A renormalized lower bound for the spin-1 XXZ chain with single-ion anisotropy

Each site n ∈ ℤ has a spin Sₙ of length 1 (ħ = 1), and

H = Σₙ [SˣₙSˣₙ₊₁ + SʸₙSʸₙ₊₁ + 2 SᶻₙSᶻₙ₊₁ + 0.25 (Sᶻₙ)²].

Bound the ground-state energy per site, e, by consistent marginals that a matrix-product tensor compresses.

Bounds are rounded outwards (lower ones down, upper ones up). Gaps come from the printed numbers.

Turning every second spin by π about y makes the summand −SˣₙSˣₙ₊₁ + SʸₙSʸₙ₊₁ − 2 SᶻₙSᶻₙ₊₁ + 0.25 (Sᶻₙ)², and all below is in that frame. Take the matrix-product state with A(+) = [[5, 0], [0, 0]], A(0) = [[0, 2], [2, 0]] and A(−) = [[0, 0], [0, 1]]. On the entries 11, 12, 22 of a symmetric M, its transfer map M → ΣAMAᵀ is [[25, 0, 4], [0, 4, 0], [4, 0, 1]], with leading eigenvalue 13 + 4√10 ≈ 25.65. Contracting with the fixed point [[0.860, 0], [0, 0.140]] (shown rounded) on both sides gives ⟨SˣₙSˣₙ₊₁⟩ = 0.15787, ⟨SʸₙSʸₙ₊₁⟩ = −0.15787, ⟨SᶻₙSᶻₙ₊₁⟩ = 0.92569 and ⟨(Sᶻₙ)²⟩ = 0.95068, so e ≤ −1.9294. Bond dimension χ = 32 gives e ≤ −1.9387. The best product state found has −1.7500, which puts the correlation energy at about 0.1887. Gaps to −1.9387, in brackets below, are fractions of that.

Minimizing the energy over density matrices of a window whose left and right marginals agree gives e ≥ −2.539 on 2 sites (318%), −1.999 on 3 (32%), −1.985 on 4 (25%) and −1.949 on 5 (5.5%), the last in 2 s.

Beyond four sites, keep only ω = (1⊗W⊗1)ρ(1⊗W⊗1)ᵀ, of side 9χ², where W sends the inner spins to the product of their matrices: ++ → [[25, 0], [0, 0]], +0 → [[0, 10], [0, 0]], +− → [[0, 0], [0, 0]], 0+ → [[0, 0], [10, 0]], 00 → [[4, 0], [0, 4]], 0− → [[0, 2], [0, 0]], −+ → [[0, 0], [0, 0]], −0 → [[0, 0], [2, 0]], −− → [[0, 0], [0, 1]], and so on. If R and L multiply in one more spin's matrix on the right and on the left, the next length's ω′ ⪰ 0 has tr_right ω′ = (1⊗R)ω(1⊗R)ᵀ and tr_left ω′ = (L⊗1)ω(L⊗1)ᵀ. The state is also averaged over the rotation by π about z and the rotation by π about x, which the four-site ρ must respect. The true state meets all these conditions whatever the tensor, so each entry below is a lower bound on e. A column ends when it stalls, closes the gap or grows costly.

sites | side of ρ | the tensor above | a χ = 3 tensor with energy −1.9375
6 | 729 | −1.9470 (4.4%), 0.2 s | −1.9464 (4.1%), 2 s
8 | 6561 | −1.9444 (3.0%), 0.3 s | −1.9428 (2.2%), 4 s
12 | 3¹² | −1.9442 (2.9%), 0.5 s | −1.9424 (2.0%), 9 s
16 | 3¹⁶ | −1.9442 (2.9%), 0.8 s | −1.9424 (2.0%), 19 s

Compression leaves a gap of 0.0037 at best in this table, 2.8 times smaller than the 0.0103 of five full sites. A random χ = 2 tensor gives −1.951 (6.5%) on 12 sites. Altogether −1.9424 ≤ e ≤ −1.9387. The lower bound comes from the table's entry for 16 sites and χ = 3, and the upper from the state with χ = 32, by separate certificates that are not printed.

uncertified mean, in the turned frame | optimum on 16 sites, χ = 3 | a trial state of large χ
SˣₙSˣₙ₊₁ | 0.2074 | 0.1964
SʸₙSʸₙ₊₁ | −0.2074 | −0.1964
SᶻₙSᶻₙ₊₁ | 0.8789 | 0.8889
(Sᶻₙ)² | 0.9209 | 0.9277